Lowest level of a polyomino of 19 squares with free and hard walls

· · · A · ·
· · B C D ·
· E F G · ·
H I J K L ·
M N O P Q R
· · · S · ·

In the union of these 19 unit squares, a particle has the energy ∫|∇ψ|² + ∮αψ², so that ∂ψ/∂n + αψ = 0 on the boundary. Here α = ∞ (hard, ψ = 0) along the right of A and the right of D; and α = 0 (free, or Neumann) on every other wall. Bound the lowest eigenvalue λ, in the continuum. Where is the coarse lower bound's slack?

Bounds are rounded outwards (lower ones down, upper ones up). Gaps come from the printed bounds.

Along a straight run of squares, the energy per unit probability is at least the lowest level of an interval with the same length and end coefficients.

direction | runs | length | α at the ends | level ≥
along x | A | 1 | 0, ∞ | 2.4674
along x | BCD | 3 | 0, ∞ | 0.2741
along x | EFG | 3 | 0, 0 | 0
along x | HIJKL | 5 | 0, 0 | 0
along x | MNOPQR | 6 | 0, 0 | 0
along x | S | 1 | 0, 0 | 0
along y | ACGKPS | 6 | 0, 0 | 0
along y | BFJO | 4 | 0, 0 | 0
along y | D, R | 1 | 0, 0 | 0
along y | EIN | 3 | 0, 0 | 0
along y | HM, LQ | 2 | 0, 0 | 0

No square's two runs are cheaper than E's, so slicing gives only λ ≥ 0.

From above, try a piecewise bilinear ψ with these corner values:

 ·  ·  ·  2  0  ·  ·
 ·  · 11  6  0  0  ·
 · 16 14 11  7  0  ·
19 18 16 15 16 18  ·
19 19 18 18 19 19 20
19 19 19 19 20 20 20
 ·  ·  · 20 20  ·  ·

Summed over A to S, ∫|∇ψ|² = (136 + 196 + 370 + 196 + 48 + 82 + 292 + 4 + 28 + 40 + 60 + 34 + 0 + 4 + 6 + 12 + 6 + 4 + 4)/6 = 761/3 and ∫ψ² = (208 + 4066 + 1480 + 196 + 9240 + 7096 + 5542 + 12658 + 11356 + 10120 + 10434 + 11680 + 12996 + 12658 + 12324 + 13002 + 13692 + 14044 + 14044)/36 = 44209/9. So λ ≤ 2283/44209 ≤ 0.05165.

Hersch's method gives each shared edge its own number p, and adds p∫ψ² over that edge to the energy on one side and −p∫ψ² on the other, which changes nothing in total. Each square then separates into intervals with these Robin coefficients at their ends (α at walls), and λ is at least the lowest square's level. The table gives each interval's two coefficients and its ground state, with rounded constants and coordinates measured within the square, and adds up the exact levels, each rounded down.

square | x ends: ground state | y ends: ground state | level ≥
A | (0, ∞): cos(πx/2) | (−1.426, 0): cosh(1.56(1−y)) | 2.4674 − 2.4282 = 0.0392
B | (0, 0.474): cos(0.639x) | (−0.33, 0): cosh(0.608(1−y)) | 0.4077 − 0.3697 = 0.0380
C | (−0.474, 0.987): sin(0.196(1−x) + 0.20) | (−0.588, 1.426): sinh(0.0195(1−y) + 0.014) | 0.0385 − 0.0004 = 0.0381
D | (−0.987, ∞): sin(0.197(1−x)) | (0, 0): 1 | 0.0388
E | (0, 0.162): cos(0.392x) | (−0.111, 0): cosh(0.339(1−y)) | 0.1536 − 0.1153 = 0.0383
F | (−0.162, 0.104): cosh(0.276(1−x) + 0.40) | (−0.157, 0.33): cos(0.338y + 0.43) | −0.0764 + 0.1145 = 0.0381
G | (−0.104, 0): cosh(0.328(1−x)) | (−0.268, 0.588): sin(0.383(1−y) + 0.58) | −0.1078 + 0.1466 = 0.0388
H | (0, 0.061): cos(0.244x) | (−0.021, 0): cosh(0.145(1−y)) | 0.0597 − 0.0212 = 0.0385
I | (−0.061, 0.04): cosh(0.154(1−x) + 0.27) | (−0.043, 0.111): cos(0.249y + 0.17) | −0.0237 + 0.0618 = 0.0381
J | (−0.04, 0.016): cosh(0.158(1−x) + 0.10) | (−0.08, 0.157): cos(0.251y + 0.31) | −0.0249 + 0.0628 = 0.0379
K | (−0.016, −0.11): cosh(0.360x − 0.044) | (−0.07, 0.268): cos(0.410y + 0.17) | −0.1297 + 0.1680 = 0.0383
L | (0.11, 0): cos(0.326(1−x)) | (−0.066, 0): cosh(0.260(1−y)) | 0.1060 − 0.0675 = 0.0385
M | (0, 0.018): cos(0.134x) | (0, 0.021): cos(0.144y) | 0.0178 + 0.0208 = 0.0386
N | (−0.018, 0.014): cosh(0.0653(1−x) + 0.22) | (0, 0.043): cos(0.206y) | −0.0043 + 0.0423 = 0.0380
O | (−0.014, −0.025): cosh(0.198x − 0.071) | (0, 0.08): cos(0.279y) | −0.0392 + 0.0779 = 0.0387
P | (0.025, −0.014): cos(0.103x − 0.24) | (−0.039, 0.07): cos(0.167y + 0.23) | 0.0106 + 0.0279 = 0.0385
Q | (0.014, −0.039): cosh(0.161x + 0.087) | (0, 0.066): cos(0.254y) | −0.0258 + 0.0645 = 0.0387
R | (0.039, 0): cos(0.196(1−x)) | (0, 0): 1 | 0.0384
S | (0, 0): 1 | (0, 0.039): cos(0.196y) | 0.0384

Hence λ ≥ 0.0379, set by J. Subdividing tightens this. Each row below uses the optimal p on its grid for the lower bound, and Rayleigh–Ritz with piecewise biquadratic functions for the upper one. Graded parts grow as 1:3:5:… from both ends.

parts per side | numbers p | functions | lower | upper | gap/upper | time
1 | 25 | 97 | 0.0384 | 0.0459 | 16% | 10 ms
2 equal | 126 | 347 | 0.0409 | 0.0448 | 8.7% | 20 ms
4 graded | 556 | 1303 | 0.0425 | 0.0441 | 3.6% | 60 ms
8 graded | 2328 | 5039 | 0.04326 | 0.04385 | 1.3% | 0.2 s
16 graded | 9520 | 19807 | 0.04354 | 0.04377 | 0.53% | 1.1 s

With undivided squares, the best p makes all 19 levels equal, and their Lagrange multipliers act as probabilities. On the best trial state the 19 inequalities have a total slack of 0.04377 − 0.0384 ≈ 0.0054. The shares, uncertified, are:

square | multiplier | trial probability | slack
R | 7.8% | 7.9% | 0.2%
S | 7.6% | 7.7% | 0.1%
M | 7.2% | 7.4% | <0.1%
Q | 7.4% | 7.4% | 0.2%
N | 7.0% | 7.2% | 0.1%
H | 7.0% | 7.2% | 0.7%
P | 7.1% | 7.1% | 0.3%
O | 6.9% | 7.0% | 0.2%
L | 6.8% | 6.6% | 3.5%
I | 6.4% | 6.5% | 0.5%
J | 5.9% | 5.9% | 0.8%
K | 5.9% | 5.8% | 1.4%
E | 5.4% | 5.4% | 3.6%
F | 4.2% | 4.1% | 3.2%
G | 3.5% | 3.3% | 17.5%
B | 2.6% | 2.3% | 10.7%
C | 1.1% | 1.0% | 26.2%
D | 0.1% | 0.1% | 24.9%
A | 0.1% | 0.1% | 5.9%